Moment hierarchy for a compass-type model on a 1/3-depleted body-centred cubic lattice, K = (1, 0.3, 0.6)

Spins 1/2 with Pauli matrices σ = (X, Y, Z) sit on an infinite body-centred cubic lattice with 1/3 of its sites removed. Its 3D cell has four sites (A, B1, B2, C), and B1(1,0,0) is B1 shifted by (1,0,0) cells. Each cell's eight bonds form three symmetry classes:
class 1, K₁ = 1: x-bond A–B2; z-bond A–B1 (making three-site paths)
class 2, K₂ = 0.3: y-bonds A–B1(1,0,0), A–B1(0,−1,0), A–B2(−1,0,0), A–B2(0,1,0) (making one-dimensional strands)
class 3, K₃ = 0.6: x-bond A–C(0,0,−1); z-bond A–C (making chains)
H = Σ K σᵞᵢσᵞⱼ counts each bond once. Here γ is the bond's own axis. Bound the ground-state energy per site, e.

Bounds and proved ranges are rounded outwards (lower ends down, upper ends up). Gaps and percentages come from the printed numbers.

Let k₁, k₂, k₃ be the means of ⟨σᵞσᵞ⟩ over each class. Then e = 0.5 k₁ + 0.3 k₂ + 0.3 k₃. A symmetry that permutes the bonds' axes permutes X, Y and Z with them, by a rotation that includes time reversal if the permutation is odd. Squares give a first bound. Products are symmetrized, so that anticommuting strings cancel, and a string outside H is bounded by ±1.
Call A site 0 and B2, B1, B1(1,0,0), B1(0,−1,0), B2(−1,0,0), B2(0,1,0), C(0,0,−1), C sites 1 to 8, with T₁ = X₀X₁+Z₀Z₂, T₂ = Y₀Y₃+Y₀Y₄+Y₀Y₅+Y₀Y₆ and T₃ = X₀X₇+Z₀Z₈. For V = 2.5 + T₁ + 0.3 T₂ + 0.6 T₃,
  0 ≤ V² = 6.25 + 5T₁ + 1.5 T₂ + 3T₃ + T₁² + 0.6 T₁T₂ + 1.2 T₁T₃ + 0.09 T₂² + 0.36 T₂T₃ + 0.36 T₃².
On average T₁ = 2k₁, T₂ = 4k₂, T₃ = 2k₃, T₁² = 2, T₁T₂ = 0, T₁T₃ ≤ 2, T₂² ≤ 16, T₂T₃ = 0 and T₃² = 2, so 10k₁ + 6k₂ + 6k₃ ≥ −12.81.
Multiplying by 0.05 gives e ≥ −0.6405.

Any state bounds e from above. These repeat a unit along the given cell vectors, perhaps with commuting or disjoint gates on top, so that interval arithmetic can evaluate them on the infinite lattice.
optimized unit | repeated by | e ≤
four unentangled spins | (1,0,0) (0,1,0) (0,0,1) | −0.5035
four spins with 8 commuting gates exp(−iθSᶻSᶻ), one a bond, in local axes | (1,0,0) (0,1,0) (0,0,1) | −0.5308
one 16-site cluster | (1,1,1) (1,1,−1) (1,−1,0) | −0.5353
one 16-site cluster joined by four 4-site gates | (1,1,1) (1,1,−1) (1,−1,0) | −0.5391

The matrix ⟨P†Q⟩ over any list of operators is positive semidefinite in every state. A ground state averaged over symmetries keeps its energy, so entries can be equated under translations and 4 point operations, and many vanish or coincide by spin symmetries and time reversal. Optimizing over the remaining entries, or moments, is a semidefinite program, whose dual certificate is verified in interval arithmetic. Lists are centred on A, B1 and C, with 1 included, and reach is the sum of an operator's sites' distances from the centre, in bonds. For example, with A, B2, B1, B1(1,0,0) as sites 0 to 3, the matrix's real part includes
P \ Q | X₀ | X₁ | iY₀Z₂ | iZ₀Y₃
X₀ | 1 | k₁ | −k₁ | k₂
X₁ | k₁ | 1 | 0 | 0
iY₀Z₂ | −k₁ | 0 | 1 | 0
iZ₀Y₃ | k₂ | 0 | 0 | 1

rung | operators added (how many at each centre) | moments | e ≥ | relative gap to −0.5391 | uncertified k₁, k₂, k₃ | seconds
1 | X, Y, Z to reach 1 (27+12+9); H's own bond strings to reach 1 (8+3+2) | 8 | −0.6404 | 19% | −0.62, −0.47, −0.62 | <0.1
2 | X, Y, Z to reach 5 (609+450+411); H's own bond strings to reach 5 (72+51+42) | 418 | −0.6404 | 19% | −0.62, −0.47, −0.62 | 0.3
3 | other Pauli strings on bonds to reach 9 (2240+1992+1808) | 500 | −0.5996 | 11% | −0.60, −0.43, −0.57 | 0.6
4 | products of spins two steps apart to reach 2 (324+189+135) | 843 | −0.5746 | 6.6% | −0.61, −0.34, −0.56 | 1
5 | three-spin products to reach 4 (1296+729+405) | 1301 | −0.5716 | 6.0% | −0.61, −0.34, −0.55 | 4
6 | products of spins two steps apart to reach 6 (2952+2430+2115); three-spin products to reach 5 (1458+2430+1539) | 3919 | −0.5660 | 5.0% | −0.61, −0.33, −0.54 | 32
Three-spin products live on connected triples.

Starting from rung 5's −0.5716, each group of operators is either dropped or extended by one shell, and the extensions' gains were used to choose rung 6:
operators | e ≥ if dropped | next reach (how many) | moments | e ≥ if extended
X, Y, Z | −0.5739 | not run | – | –
H's own bond strings | −0.5717 | 7 (140+144+128) | 2163 | −0.5714
other Pauli strings on bonds | −0.5729 | not run | – | –
products of spins two steps apart | −0.5838 | 4 (1098+945+639) | 1808 | −0.5678
three-spin products | −0.5746 | 5 (1458+2430+1539) | 2529 | −0.5684
Dropping products of spins two steps apart costs most, 0.0122 or 38% of that rung's gap. Of the extensions that were run, that of products of spins two steps apart gains most, 0.0038 or 12% of that rung's gap. Adding other Pauli strings on bonds gained 0.0408 at first, but only 0.0013 of that is lost by dropping them now.

Rung 6 raises the −0.6405 worked out above to −0.5660, with a separate certificate that isn't printed. So −0.5660 ≤ e ≤ −0.5391, which is 0.0356 to 0.0625 below the unentangled state's −0.5035. Diagonalizing 16 sites with periods (1,1,1) (1,1,−1) (1,−1,0) gives an uncertified −0.5481. Minimizing and maximizing a mean under rung 5 and e ≤ −0.5391 bounds it too.
symmetry-averaged mean | rung 6, uncertified | best trial state | proved range
k₁ | −0.611 | −0.614 | −0.697 to −0.442
k₂ | −0.327 | −0.257 | −0.599 to −0.081
k₃ | −0.542 | −0.517 | −0.630 to −0.367

At other values of K₂, rung 5 and a state with commuting gates, its repeating unit and angles chosen afresh for each row, give these bounds, beside the rung's uncertified means:
K₂ | e ≥ | e ≤ | relative gap | k₁ | k₂ | k₃
−0.3 | −0.5716 | −0.5308 | 7.7% | −0.61 | 0.34 | −0.55
−0.1 | −0.5237 | −0.5163 | 1.4% | −0.68 | 0.13 | −0.58
0.1 | −0.5237 | −0.5163 | 1.4% | −0.68 | −0.13 | −0.58
0.5 | −0.6590 | −0.6291 | 4.8% | −0.47 | −0.59 | −0.44
0.7 | −0.8038 | −0.7917 | 1.5% | −0.30 | −0.82 | −0.27
1.1 | −1.1617 | −1.1583 | 0.29% | −0.17 | −0.94 | −0.15